Spectral gap of a quantum graph with 14 vertices and 21 wires

The wires are AG, AK, BD, CD, CM, DE, FH, HJ, JM, KM of length 1; AB, BC, BL, DF, EG, EI, FN, GL, HI, IL, JK of length 3. The Hamiltonian is −d²/dx², with ψ continuous and outgoing slopes that add up to zero at each vertex, so λ₁ = 0. Bound the gap λ₂. How far does it fall when a wire is cut at its midpoint?

Bounds are rounded outwards (lower ones down, upper ones up). Percentages and ratios come from the printed bounds.

Cutting FN disconnects the graph, so rearrangement compares it only with an interval of the same length 43 (Nicaise): λ₂ ≥ π²/1849 ≥ 0.00533.

From above, take ψ linear on each wire, with A = −1, B = −1, C = 0, D = 0, E = −1, F = 4, G = −2, H = 2, I = −1, J = 1, K = 0, L = −3, M = 0, N = 8.

wire | ℓ | ∫ψ′² | ∫ψ | ∫ψ²
AB | 3 | 0 | −3 | 3
AG | 1 | 1 | −3/2 | 7/3
AK | 1 | 1 | −1/2 | 1/3
BC | 3 | 1/3 | −3/2 | 1
BD | 1 | 1 | −1/2 | 1/3
BL | 3 | 4/3 | −6 | 13
CD | 1 | 0 | 0 | 0
CM | 1 | 0 | 0 | 0
DE | 1 | 1 | −1/2 | 1/3
DF | 3 | 16/3 | 6 | 16
EG | 3 | 1/3 | −9/2 | 7
EI | 3 | 0 | −3 | 3
FH | 1 | 4 | 3 | 28/3
FN | 3 | 16/3 | 18 | 112
GL | 3 | 1/3 | −15/2 | 19
HI | 3 | 3 | 3/2 | 3
HJ | 1 | 1 | 3/2 | 7/3
IL | 3 | 4/3 | −6 | 13
JK | 3 | 1/3 | 3/2 | 1
JM | 1 | 1 | 1/2 | 1/3
KM | 1 | 0 | 0 | 0
all | 43 | 83/3 | −5/2 | 619/3

With its mean removed, λ₂ ≤ (83/3)/(619/3 − (−5/2)²/43) = 14276/106393 ≤ 0.1342.

On all such functions, ∫ψ′² − 0.129∫ψ² has the diagonal (2.118, 1.57, 2.118, 3.075, 1.366, 1.366, 1.366, 2.118, 0.613, 2.118, 2.118, 0.613, 2.871, 0.2043) and the off-diagonals −1.0215 for ℓ = 1 and −0.3978 for ℓ = 3. Of its pivots 2.12, 1.50, 2.01, 1.55, 0.691, 1.16, 0.412, 1.12, −0.315, 2.45, 2.22, 2.03, 1.18, 0.00071, one is negative, so these functions' gap exceeds 0.129. The rest of a general ψ vanishes at the vertices, adds its energy without a cross term, and costs at least π²/9. By Cauchy–Schwarz, 1/λ₂ ≤ 1/0.129 + 9/π², so λ₂ ≥ 0.1154. Dividing the wires into equal elements, the same two arguments give:

length | nodes | lower | upper | width/upper | time
1 | 36 | 0.1187 | 0.1202 | 1.2% | 2 ms
1/2 | 79 | 0.11893 | 0.11930 | 0.31% | 5 ms
1/4 | 165 | 0.118980 | 0.119070 | 0.076% | 20 ms
1/8 | 337 | 0.118992 | 0.119015 | 0.019% | 90 ms

On a wire of length ℓ, a solution of energy k² is fixed by its end values, which allows an exact count. The number of levels below k² is Σ⌊kℓ/π⌋ plus the number of negative Gaussian pivots of the vertex matrix with diagonal Σ cot kℓ and off-diagonals −1/sin kℓ.

Here every kℓ is below π, so only the pivots count.

k | pivots, A to N | count
0.34495 | 6.16, 4.35, 5.85, 4.53, 2.04, 3.39, 1.23, 3.30, −0.828, 7.33, 6.53, 6.08, 3.45, 6.2×10⁻⁵ | 1
0.34496 | 6.16, 4.35, 5.85, 4.53, 2.04, 3.39, 1.23, 3.30, −0.829, 7.32, 6.53, 6.07, 3.45, −1.3×10⁻⁵ | 2

The count alone gives 0.1189905 ≤ λ₂ ≤ 0.1189975, and its lower bound is 22 times the first one. The elements' best lower bound is sharper, so in all 0.118992 ≤ λ₂ ≤ 0.1189975.

A cut only removes a constraint, so it cannot raise λ₂. The same count is repeated for each wire that lies on a loop.

cut | trial ψ at its vertices | new λ₂ ≥ | new λ₂ ≤ | change of midpoint
DF | 0, 4 | 0.073659 | 0.073660 | −38%
HI | 2, −1 | 0.077585 | 0.077587 | −35%
BL | −1, −3 | 0.10065 | 0.10066 | −15%
FH | 4, 2 | 0.059821 | 0.059822 | −50%
IL | −1, −3 | 0.091721 | 0.091723 | −23%
AG | −1, −2 | 0.095288 | 0.095290 | −20%
AK | −1, 0 | 0.088257 | 0.088258 | −26%
BC | −1, 0 | 0.11621 | 0.11622 | −2.3%
BD | −1, 0 | 0.10495 | 0.10496 | −12%
DE | 0, −1 | 0.095460 | 0.095462 | −20%
EG | −1, −2 | 0.11307 | 0.11308 | −5.0%
GL | −2, −3 | 0.11278 | 0.11279 | −5.2%
HJ | 2, 1 | 0.074509 | 0.074510 | −37%
JK | 1, 0 | 0.11258 | 0.11259 | −5.4%
JM | 1, 0 | 0.10387 | 0.10388 | −13%
AB | −1, −1 | 0.11893 | 0.11894 | −0.05%
CD | 0, 0 | 0.11895 | 0.11896 | −0.03%
CM | 0, 0 | 0.11000 | 0.11001 | −7.6%
EI | −1, −1 | 0.11471 | 0.11472 | −3.6%
KM | 0, 0 | 0.11415 | 0.11416 | −4.1%

Among these, the largest fall is 50%, for FH.